The order of levels in a quadratic-plus-sextic potential in three dimensions

(a) A particle in three dimensions has H = −∇² + V with V = 9r⁶ − 4r² (ħ²/2m = 1). Let E(n, ℓ) be the level with n radial nodes and angular momentum ℓ ≥ 0. Place E(1, 0) among the nodeless levels E(0, ℓ).
(b) Place E(1, 1) among the nodeless levels E(0, ℓ). The rest is as in (a).

Bounds are rounded outwards (lower ones down, upper ones up). Percentages come from the rounded numbers as printed.

(a) Sector ℓ = 0. Here ∇²ψ = ψ″ + 2ψ′/r, with weight r². Let ξ = P exp(−∫W dr) have one node. States that vanish at ξ's node form a subspace of codimension one, on which Barta's argument works on each side, so E(1, 0) ≥ inf U with U = Hξ/ξ = V + div W − W² + (2WP′ − ∇²P)/P and div W = W′ + 2W/r. W is chosen to cancel the pole, and primes mean d/dr. Take P = r² − 5/12 and W = 2r³ + 11r/4 + 1/(144r). Then
  2WP′ − ∇²P = 8r⁴ + 11r² − 215/36 = (8r² + 43/3)(r² − 5/12)
  V + div W − W² = 5r⁶ − 11r⁴ − 229r²/144 + 2365/288 + 143/(20736r²)
  U = 5r⁶ − 11r⁴ + 923r²/144 + 6493/288 + 143/(20736r²)
  r²(U − 183/8) = 5r⁸ − 11r⁶ + 923r⁴/144 − 95r²/288 + 143/20736 = 5(r⁴ − 11r²/10 + 1/32)² + 17r⁴/360 + r²/72 + 167/82944 ≥ 0
so E(1, 0) ≥ 183/8 > 22.87.

Take φ = e^(−5r²/2) and the orthogonal χ = (r² − 3/10)φ. Matrix elements are taken as (g, Hh) = ∫(g′h′ + Vgh). Averaging over the normalized φ², ⟨rⁿ⁺²⟩/⟨rⁿ⟩ = (n + 3)/10, so ⟨r²⟩ = 3/10, ⟨r⁴⟩ = 3/20, ⟨r⁶⟩ = 21/200, ⟨r⁸⟩ = 189/2000 and ⟨r¹⁰⟩ = 2079/20000. Then
  (φ, Hφ) = ⟨9r⁶ + 21r²⟩ = 189/200 + 63/10 = 1449/200
  (φ, Hχ) = ⟨9r⁸ − 27r⁶/10 + 21r⁴ − 163r²/10⟩ = 1701/2000 − 567/2000 + 63/20 − 489/100 = −1173/1000
  (χ, Hχ) = ⟨9r¹⁰ − 27r⁸/5 + 2181r⁶/100 − 163r⁴/5 + 1189r²/100⟩ = 18711/20000 − 5103/10000 + 45801/20000 − 489/100 + 3567/1000 = 13923/10000
  ‖χ‖² = ⟨r⁴ − 3r²/5 + 9/100⟩ = 3/20 − 9/50 + 9/100 = 3/50
The Ritz values solve (E − 1449/200)(E − 4641/200) = 458643/20000, so E(0, 0) ≤ 609/40 − √((399/50)² + 458643/20000) < 5.92 and E(1, 0) ≤ 609/40 + √((399/50)² + 458643/20000) < 24.54.

Sector ℓ = 2, where ψ = r²f(r) times a harmonic and the weight is r⁶. The state f = e^(−ar²/2) has ⟨rⁿ⁺²⟩/⟨rⁿ⟩ = (n + 7)/(2a), and kinetic energy 7a/2. So ⟨H⟩ = 7a/2 + 6237/(8a³) − 14/a, which has a minimum near a = 4.89, and a = 5 gives E(0, 2) ≤ 35/2 + 6237/1000 − 14/5 = 20937/1000 < 20.94.

Sector ℓ = 3, where ψ = r³f(r) times a harmonic and the weight is r⁸. Here H ≥ inf U with U = V + div W − W² and div W = W′ + 8W/r. For W = 5r,
  div W = 45 and W² = 25r²
  U = 9r⁶ − 29r² + 45
  U − 199/8 = 9r⁶ − 29r² + 161/8 = (r² − 1)²(9r² + 10) + 8(r² − 9/8)² ≥ 0
so E(0, 3) ≥ 199/8 > 24.87.

So E(0, 2) < E(1, 0) < E(0, 3), with 22.87 ≤ E(1, 0) ≤ 24.54, a width of 9.5% of its numerical height above E(0, 0). Numerically (uncertified), E(1, 0) ≈ 23.390, E(0, 0) ≈ 5.777, E(0, 2) ≈ 20.169 and E(0, 3) ≈ 29.311.

(b) Sector ℓ = 1. Writing ψ = rYf(r), with Y a spherical harmonic, makes f a radial function in 5 dimensions, with ∇²f = f″ + 4f′/r and weight r⁴. The harmonic potential V₀ = 25r² has levels eₙ = 5(4n + 5). Since
  V − V₀ + 161/8 = 9r⁶ − 29r² + 161/8 = (r² − 1)²(9r² + 10) + 8(r² − 9/8)² ≥ 0
min–max gives E(1, 1) ≥ 45 − 161/8 = 199/8.

Take φ = √r·e^(−3r²) and the orthogonal χ = (r² − 1/2)φ. Averaging over the normalized φ², ⟨rⁿ⁺²⟩/⟨rⁿ⟩ = (n + 6)/12, so ⟨1/r²⟩ = 3, ⟨r²⟩ = 1/2, ⟨r⁴⟩ = 1/3, ⟨r⁶⟩ = 5/18, ⟨r⁸⟩ = 5/18 and ⟨r¹⁰⟩ = 35/108. Then
  (φ, Hφ) = ⟨9r⁶ + 32r² − 6 + 1/(4r²)⟩ = 5/2 + 16 − 6 + 3/4 = 53/4
  (φ, Hχ) = ⟨9r⁸ − 9r⁶/2 + 32r⁴ − 34r² + 17/4 − 1/(8r²)⟩ = 5/2 − 5/4 + 32/3 − 17 + 17/4 − 3/8 = −29/24
  (χ, Hχ) = ⟨9r¹⁰ − 9r⁸ + 137r⁶/4 − 62r⁴ + 129r²/4 − 11/4 + 1/(16r²)⟩ = 35/12 − 5/2 + 685/72 − 62/3 + 129/8 − 11/4 + 3/16 = 407/144
  ‖χ‖² = ⟨r⁴ − r² + 1/4⟩ = 1/3 − 1/2 + 1/4 = 1/12
The Ritz values solve (E − 53/4)(E − 407/12) = 841/48, so E(0, 1) ≤ 283/12 − √((31/3)² + 841/48) < 12.44 and E(1, 1) ≤ 283/12 + √((31/3)² + 841/48) < 34.74.

Sector ℓ = 2, where ψ = r²f(r) times a harmonic and the weight is r⁶. The state f = e^(−ar²/2) has ⟨rⁿ⁺²⟩/⟨rⁿ⟩ = (n + 7)/(2a), and kinetic energy 7a/2. So ⟨H⟩ = 7a/2 + 6237/(8a³) − 14/a, which has a minimum near a = 4.89, and a = 5 gives E(0, 2) ≤ 35/2 + 6237/1000 − 14/5 = 20937/1000 < 20.94.

Sector ℓ = 4, where ψ = r⁴f(r) times a harmonic and the weight is r¹⁰. Here H ≥ inf U with U = V + div W − W² and div W = W′ + 10W/r. For W = 5r,
  div W = 55 and W² = 25r²
  U = 9r⁶ − 29r² + 55
  U − 279/8 = 9r⁶ − 29r² + 161/8 = (r² − 1)²(9r² + 10) + 8(r² − 9/8)² ≥ 0
so E(0, 4) ≥ 279/8 > 34.87.

So E(0, 2) < E(1, 1) < E(0, 4), with 24.87 ≤ E(1, 1) ≤ 34.74, a width of 46% of its numerical height above E(0, 1). These bounds don't place E(0, 3). Numerically (uncertified), E(1, 1) ≈ 33.938, E(0, 1) ≈ 12.247, E(0, 2) ≈ 20.169, E(0, 3) ≈ 29.311 and E(0, 4) ≈ 39.529.